Three lower bounds compared for a cosh-type well in four-dimensional hyperbolic space

(a) A particle in four-dimensional hyperbolic space of curvature −1 has H = −∇² + V with V = cosh⁴r + (1/2) cosh²r (ħ²/2m = 1), where r is the distance from a fixed point. E₀ is its lowest energy. Bound E₀ by a solvable potential, by a factorization and by Temple's inequality.
(b) As in (a), with V = 9 cosh⁴r + (1/2) cosh²r.

Bounds are rounded outwards (lower ones down, upper ones up), and energy variances are rounded up. Gaps, percentages and ratios of misses come from the rounded numbers as printed.

(a) The ground state has no node, so work among radial states. Here ∇²ψ = ψ″ + 3ψ′ coth r, with weight sinh³r. Put y = sech²r ∈ (0, 1], so that y′ = −2y tanh r, tanh²r = 1 − y and V = 1/y² + 1/(2y).

The Pöschl–Teller potential V₀ = −20y has levels eₙ = 9/4 − (5/2 − 2n)² for n < 5/4, and a continuum from 9/4. Since
  y²(V − V₀ − 119/8) = 1 + y/2 − 119y²/8 + 20y³ = (y − 1/2)²(2 + 20y) + (25/8)(y − 2/5)² ≥ 0
min–max gives E₀ ≥ −4 + 119/8 = 87/8.

For real W(r), integrating ‖ψ′ + Wψ‖² by parts gives H = A†A + U, with A = d/dr + W and U = V + div W − W², where div W = W′ + 3W coth r. As A†A ≥ 0, E₀ ≥ inf U, and a number lies under U if the difference can be written with no negative term. With W = (a/y + b + ky) tanh r, U = (1 − a²)/y² + (a² − 2ab + 5a + 1/2)/y + 2ab − 2ak − b² − a + 3b + (2ak + b² − 2bk + b + k)y + (2bk − k² + 3k)y² + k²y³, and inf U is largest near a = 1.00, b = 2.62 and k = −0.703. For W = (1/y + 31/12 − 2y/3) tanh r,
  div W = 5/y + 27/4 + 23y/12 − 2y² and W² = 1/y² + 25/(6y) + 25/144 − 1265y/144 + 35y²/9 − 4y³/9
  U = 4/(3y) + 947/144 + 1541y/144 − 53y²/9 + 4y³/9
  y(U − 79/6) = 4/3 − 949y/144 + 1541y²/144 − 53y³/9 + 4y⁴/9 = (1 − y)[(y − 1/2)²(4 − 4y/9) + (y − 55/96)² + 47/9216] ≥ 0
so E₀ ≥ 79/6 > 13.16.

Let E₁ be the next level in this sector. The Pöschl–Teller potential V₀ = −42y has levels eₙ = 9/4 − (9/2 − 2n)² for n < 9/4, and a continuum from 9/4. Since
  y²(V − V₀ − 145/6) = 1 + y/2 − 145y²/6 + 42y³ = (y − 3/8)²(325/48 + 42y) + (9/16)(y − 7/24)² ≥ 0
min–max gives E₁ ≥ −4 + 145/6 = 121/6. If E₁ ≥ ρ, then (H − E₀)(H − ρ) ≥ 0, so a state of mean energy η < ρ and variance σ² gives Temple's bounds η − σ²/(ρ − η) ≤ E₀ ≤ η.

For ψ = φ = (sech r)^(13/2), (H + 91/4)ψ = (1/y² + 1/(2y) + 195y/4)φ. Averaging over the normalized φ², ⟨yⁿ⁺¹⟩/⟨yⁿ⟩ = (n + 5)/(n + 7), so ⟨1/y⁴⟩ = 15, ⟨1/y³⟩ = 5, ⟨1/y²⟩ = 5/2, ⟨1/y⟩ = 3/2, ⟨y⟩ = 5/7 and ⟨y²⟩ = 15/28. Then
  (ψ, (H + 91/4)ψ) = ⟨1/y² + 1/(2y) + 195y/4⟩ = 5/2 + 3/4 + 975/28 = 533/14
  ‖(H + 91/4)ψ‖² = ⟨1/y⁴ + 1/y³ + 1/(4y²) + 195/(2y) + 195/4 + 38025y²/16⟩ = 15 + 5 + 5/8 + 585/4 + 195/4 + 570375/448 = 666975/448
so η = −91/4 + 533/14 = 429/28 and σ² = 666975/448 − (533/14)² < 39.4. Thus E₀ ≥ 429/28 − 39.4/(121/6 − 429/28) > 7.18.

So 13.16 ≤ E₀ ≤ 15.33, a gap of 18% of the zero-point energy (11.8). Numerically (uncertified) E₀ ≈ 13.292. On the same scale the lower bounds 10.87, 13.16 and 7.18 miss it by 21%, 1.1% and 52%, and the upper by 17%. Here the factorization comes 2.422/0.132 ≈ 18 times closer than the solvable potential.

(b) Put y = sech²r ∈ (0, 1], so that y′ = −2y tanh r, tanh²r = 1 − y and V = 9/y² + 1/(2y).

The Pöschl–Teller potential V₀ = −56y has levels eₙ = 9/4 − (11/2 − 2n)² for n < 11/4, and a continuum from 9/4. Since
  y²(V − V₀ − 291/5) = 9 + y/2 − 291y²/5 + 56y³ = 56y(y − 7/10)² + (101/5)(y − 2/3)² + (1/45 − y/150) ≥ 0
min–max gives E₀ ≥ −28 + 291/5 = 151/5.

With W = (a/y + b + ky) tanh r, U = (9 − a²)/y² + (a² − 2ab + 5a + 1/2)/y + 2ab − 2ak − b² − a + 3b + (2ak + b² − 2bk + b + k)y + (2bk − k² + 3k)y² + k²y³, and inf U is largest near a = 3.00, b = 3.58 and k = −0.726. For W = (3/y + 179/50 − 18y/25) tanh r,
  div W = 15/y + 387/50 + 143y/50 − 54y²/25 and W² = 9/y² + 312/(25y) − 32459/2500 − 34129y/2500 + 3546y²/625 − 324y³/625
  U = 151/(50y) + 51809/2500 + 41279y/2500 − 4896y²/625 + 324y³/625
  y(U − 3293/100) = 151/50 − 7629y/625 + 41279y²/2500 − 4896y³/625 + 324y⁴/625 = (y − 2/3)²[(1 − y)(828/125 − 324y/625) + 207/2500] + (32/625)(y − 7/8)² ≥ 0
so E₀ ≥ 3293/100 = 32.93.

The Pöschl–Teller potential V₀ = −90y has levels eₙ = 9/4 − (15/2 − 2n)² for n < 15/4, and a continuum from 9/4. Since
  y²(V − V₀ − 319/4) = 9 + y/2 − 319y²/4 + 90y³ = (y − 7/12)²(69/4 + 90y) + 8(y − 5/8)² + 1/192 ≥ 0
min–max gives E₁ ≥ −28 + 319/4 = 207/4.

For ψ = φ = (sech r)^(17/2), (H + 187/4)ψ = (9/y² + 1/(2y) + 323y/4)φ. Averaging over the normalized φ², ⟨yⁿ⁺¹⟩/⟨yⁿ⟩ = (n + 7)/(n + 9), so ⟨1/y⁴⟩ = 14/3, ⟨1/y³⟩ = 14/5, ⟨1/y²⟩ = 28/15, ⟨1/y⟩ = 4/3, ⟨y⟩ = 7/9 and ⟨y²⟩ = 28/45. Then
  (ψ, (H + 187/4)ψ) = ⟨9/y² + 1/(2y) + 323y/4⟩ = 84/5 + 2/3 + 2261/36 = 14449/180
  ‖(H + 187/4)ψ‖² = ⟨81/y⁴ + 9/y³ + 1/(4y²) + 2907/(2y) + 323/4 + 104329y²/16⟩ = 378 + 126/5 + 7/15 + 1938 + 323/4 + 730303/180 = 583169/90
so η = −187/4 + 14449/180 = 3017/90 and σ² = 583169/90 − (14449/180)² < 36.1. Thus E₀ ≥ 3017/90 − 36.1/(207/4 − 3017/90) > 31.54.

So 32.93 ≤ E₀ ≤ 33.53, a gap of 2.6% of the zero-point energy (23.5). Numerically (uncertified) E₀ ≈ 32.976. On the same scale the lower bounds 30.20, 32.93 and 31.54 miss it by 12%, 0.20% and 6.1%, and the upper by 2.4%. Here the factorization comes 1.436/0.046 ≈ 31 times closer than Temple's inequality.